Barta's bound for the Heisenberg model on an 8-site fragment of the honeycomb lattice

For 8 spins 1/2, H = Σ Sᵢ·Sⱼ over 7 bonds: 1–2, 2–3, 3–5, 4–5, 5–6, 6–8, 7–8. Bound the lowest energy E with total Sᶻ = 1, and the step from E to the lowest energy with Sᶻ = 2.

Bounds are rounded outwards (lower ones down, upper ones up) unless marked “about”. Errors and the step's range come from the printed bounds.

Rotating the sublattice {2,5,8} by π about z (Marshall) makes every exchange element −1/2, so E ≥ min Hψ/ψ for any ψ > 0 on the 56 configurations with 3 spins down. By Lieb–Mattis the ground state has spin (5 − 3)/2 = 1, so E is its energy. If a counts antiparallel bonds, ψ = 1 has Hψ/ψ = 1.75 − a. As a is at most 7 and averages 7×2×3×5/(8×7) = 15/4, −5.25 ≤ E ≤ −2.000.

Take ψ = tᵃ with t = 1.45. Exchanging an antiparallel bond's spins adds −½t^(the change in a) to the diagonal energy. The worst configuration at each a:
a | configurations | down spins of the worst | Hψ/ψ
7 | 1 | {2,5,8} | −1.75 − ½(2t⁻¹ + 3t⁻² + 2t⁻³) ≥ −3.482
6 | 2 | {2,5,7} | −1.25 − ½(t + 2t⁻¹ + 2t⁻² + t⁻³) ≥ −3.305
5 | 11 | {2,4,8} | −0.75 − ½(t² + 2 + 2t⁻¹) ≥ −3.491
4 | 20 | {2,3,8} | −0.25 − ½(t³ + t + 1 + t⁻¹) ≥ −3.345
3 | 14 | {3,5,6} | 0.25 − ½(3t²) ≥ −2.904
2 | 6 | {3,4,5} | 0.75 − ½(t³ + t²) ≥ −1.826
1 | 2 | {1,2,3} | 1.25 − ½(t³) ≥ −0.275
So E ≥ −3.491. Raising t worsens the row a = 5, and lowering it a = 7. Numerically, those values of a hold 26% and 35% of the true state's weight.

For comparison, H is the sum of the stars of 2 and 3 bonds around {2,5,8}, with the minima −(2 + 2)/4 and −(3 + 2)/4, so E ≥ −2×1 − 1.25 = −3.25.

The eigenvector certifies −3.12094 ≤ E ≤ −3.12093. Barta's and Rayleigh's bounds, each optimized, with parameters counted after symmetry and errors relative to that upper end:
  tᵃ (1 parameter): −3.488 (12%) and −2.927 (6.2%)
  a factor per bond and site (8 parameters): −3.206 (2.7%) and −3.048 (2.3%)
  + pairs at distance 2 (12 parameters): −3.146 (0.80%) and −3.12055 (0.012%)
  + all pairs (15 parameters): −3.139 (0.58%) and −3.12062 (0.0099%)
Rayleigh's best t is about 1.872, and at its unrounded value Barta's bound is about −5.2.

With 2 spins down, such functions give [−1.918317, −1.918316]. So by them alone the step lies between −1.918317 + 3.12062 = 1.202303 and −1.918316 + 3.139 = 1.220684. That sector's eigenvector certifies [−1.918317, −1.918316], and the two eigenvectors narrow the difference to [1.202613, 1.202624].